Testing the largest local energy for a cosh-type well in four-dimensional hyperbolic space

(a) A particle in four-dimensional hyperbolic space of curvature −1 has H = −∇² + V with V = (1/4) cosh⁴r − 36 sech²r (ħ²/2m = 1), where r is the distance from a fixed point. E₀ is its lowest energy. The ground state has no node, so work among radial states. Here ∇²ψ = ψ″ + 3ψ′ coth r, with weight sinh³r. Put y = sech²r ∈ (0, 1], so that y′ = −2y tanh r, tanh²r = 1 − y and V = 1/(4y²) − 36y. Let φ > 0 have −φ′/φ = W, where W = (3/(2y) − 3) tanh r. Prove or refute the claim E₀ ≤ sup Hφ/φ.
(b) As in (a), with V = 4 cosh⁴r − 36 sech²r (which becomes 4/y² − 36y) and W = (3/y − 1) tanh r.
(c) As in (a), with V = 9 cosh⁴r − 36 sech²r (which becomes 9/y² − 36y) and W = (4/y − 1) tanh r.

Bounds are rounded outwards (lower ones down, upper ones up). Gaps and percentages come from the rounded numbers as printed.

(a) The local energy is U = Hφ/φ = V + div W − W², where div W = W′ + 3W coth r. Here
  div W = 15/(2y) − 21/2 − 3y and W² = 9/(4y²) − 45/(4y) + 18 − 9y
  U = −2/y² + 75/(4y) − 57/2 − 30y
  y²(75/8 − U) = 2 − 75y/4 + 303y²/8 + 30y³ = (y − 1/5)²(399/8 + 30y) + 1/200 ≥ 0
so sup U ≤ 75/8 = 9.375. As W → ∞ as r → ∞, φ is normalizable and its energy is an average of U, and the claim is true.

The other half of Barta's inequality, E₀ ≥ inf U, holds for any other W too, and needs no decay. With W = (a/y + b) tanh r, U = (1/4 − a²)/y² + (a² − 2ab + 5a)/y + 2ab − b² − a + 3b + (b² + b − 36)y, and inf U is largest near a = 0.182 and b = 5.45. For W = (3/(16y) + 109/20) tanh r,
  div W = 15/(16y) + 1293/80 + 109y/20 and W² = 9/(256y²) + 2571/(1280y) + 22127/800 − 11881y/400
  U = 55/(256y²) − 1371/(1280y) − 9197/800 − 339y/400
  y²(U + 845/64) = 55/256 − 1371y/1280 + 2731y²/1600 − 339y³/400 = (y − 1/2)²(55/64 − 339y/400) + y/6400 ≥ 0
so E₀ ≥ −845/64 > −13.204.

Upper bound. The state ψ = (sech r)^a has ⟨yⁿ⁺¹⟩/⟨yⁿ⟩ = (2a + 2n − 3)/(2a + 2n + 1), and kinetic energy 4a²/(2a + 1). So ⟨H⟩ = 4a²/(2a + 1) + (2a − 1)(2a − 3)/(4(2a − 7)(2a − 5)) − 36(2a − 3)/(2a + 1), which has a minimum near a = 5.88, and a = 6 gives E₀ ≤ 144/13 + 99/140 − 324/13 = −23913/1820 < −13.139.

So −13.204 ≤ E₀ ≤ −13.139, a gap of 0.29% of the zero-point energy (22.6). Numerically (uncertified) E₀ ≈ −13.1644. On the same scale the lower bound misses it by 0.18%, and the upper bounds 9.375 and −13.139 by 100% and 0.11%.

(b) Here
  div W = 15/y − 6 − y and W² = 9/y² − 15/y + 7 − y
  U = −5/y² + 30/y − 13 − 36y
  y²(104/5 − U) = 5 − 30y + 169y²/5 + 36y³ = (y − 3/10)²(277/5 + 36y) + 7/500 ≥ 0
so sup U ≤ 104/5 = 20.8. As W → ∞ as r → ∞, φ is normalizable and its energy is an average of U, and the claim is true.

With W = (a/y + b) tanh r, U = (4 − a²)/y² + (a² − 2ab + 5a)/y + 2ab − b² − a + 3b + (b² + b − 36)y, and inf U is largest near a = 1.59 and b = 5.21. For W = (8/(5y) + 26/5) tanh r,
  div W = 8/y + 14 + 26y/5 and W² = 64/(25y²) + 352/(25y) + 52/5 − 676y/25
  U = 36/(25y²) − 152/(25y) + 18/5 − 94y/25
  y²(U + 24/5) = 36/25 − 152y/25 + 42y²/5 − 94y³/25 = (1 − y)[(94/25)(y − 29/47)² + 2/235] ≥ 0
so E₀ ≥ −24/5 = −4.8.

Upper bound. The state ψ = (sech r)^a has ⟨yⁿ⁺¹⟩/⟨yⁿ⟩ = (2a + 2n − 3)/(2a + 2n + 1), and kinetic energy 4a²/(2a + 1). So ⟨H⟩ = 4a²/(2a + 1) + 4(2a − 1)(2a − 3)/((2a − 7)(2a − 5)) − 36(2a − 3)/(2a + 1), which has a minimum near a = 7.89, and a = 8 gives E₀ ≤ 256/17 + 260/33 − 468/17 = −2576/561 < −4.591.

So −4.800 ≤ E₀ ≤ −4.591, a gap of 0.77% of the zero-point energy (27.3). Numerically (uncertified) E₀ ≈ −4.7451. On the same scale the lower bound misses it by 0.20%, and the upper bounds 20.800 and −4.591 by 94% and 0.56%.

(c) Here
  div W = 20/y − 7 − y and W² = 16/y² − 24/y + 9 − y
  U = −7/y² + 44/y − 16 − 36y
  y²(127/3 − U) = 7 − 44y + 175y²/3 + 36y³ = 36y(y − 1/3)² + (576/7)(y − 7/24)² + y²/21 ≥ 0
so sup U ≤ 127/3 < 42.34. As W → ∞ as r → ∞, φ is normalizable and its energy is an average of U, and the claim is true.

With W = a tanh r, U = 9/y² + 3a − a² + (a² + a − 36)y, and inf U is largest near a = 8.20. For W = 8 tanh r,
  div W = 24 + 8y and W² = 64 − 64y
  U = 9/y² − 40 + 36y
  y²(U − 11/4) = 9 − 171y²/4 + 36y³ = (y − 4/5)²(261/20 + 36y) + (9/5)(y − 3/5)² ≥ 0
so E₀ ≥ 11/4 = 2.75.

Upper bound. The state ψ = (sech r)^a has ⟨yⁿ⁺¹⟩/⟨yⁿ⟩ = (2a + 2n − 3)/(2a + 2n + 1), and kinetic energy 4a²/(2a + 1). So ⟨H⟩ = 4a²/(2a + 1) + 9(2a − 1)(2a − 3)/((2a − 7)(2a − 5)) − 36(2a − 3)/(2a + 1), which has a minimum near a = 9.25, and a = 9 gives E₀ ≤ 324/19 + 2295/143 − 540/19 = 12717/2717 < 4.69.

So 2.75 ≤ E₀ ≤ 4.69, a gap of 6.2% of the zero-point energy (31.5). Numerically (uncertified) E₀ ≈ 4.477. On the same scale the lower bound misses it by 5.5%, and the upper bounds 42.34 and 4.69 by 120% and 0.68%.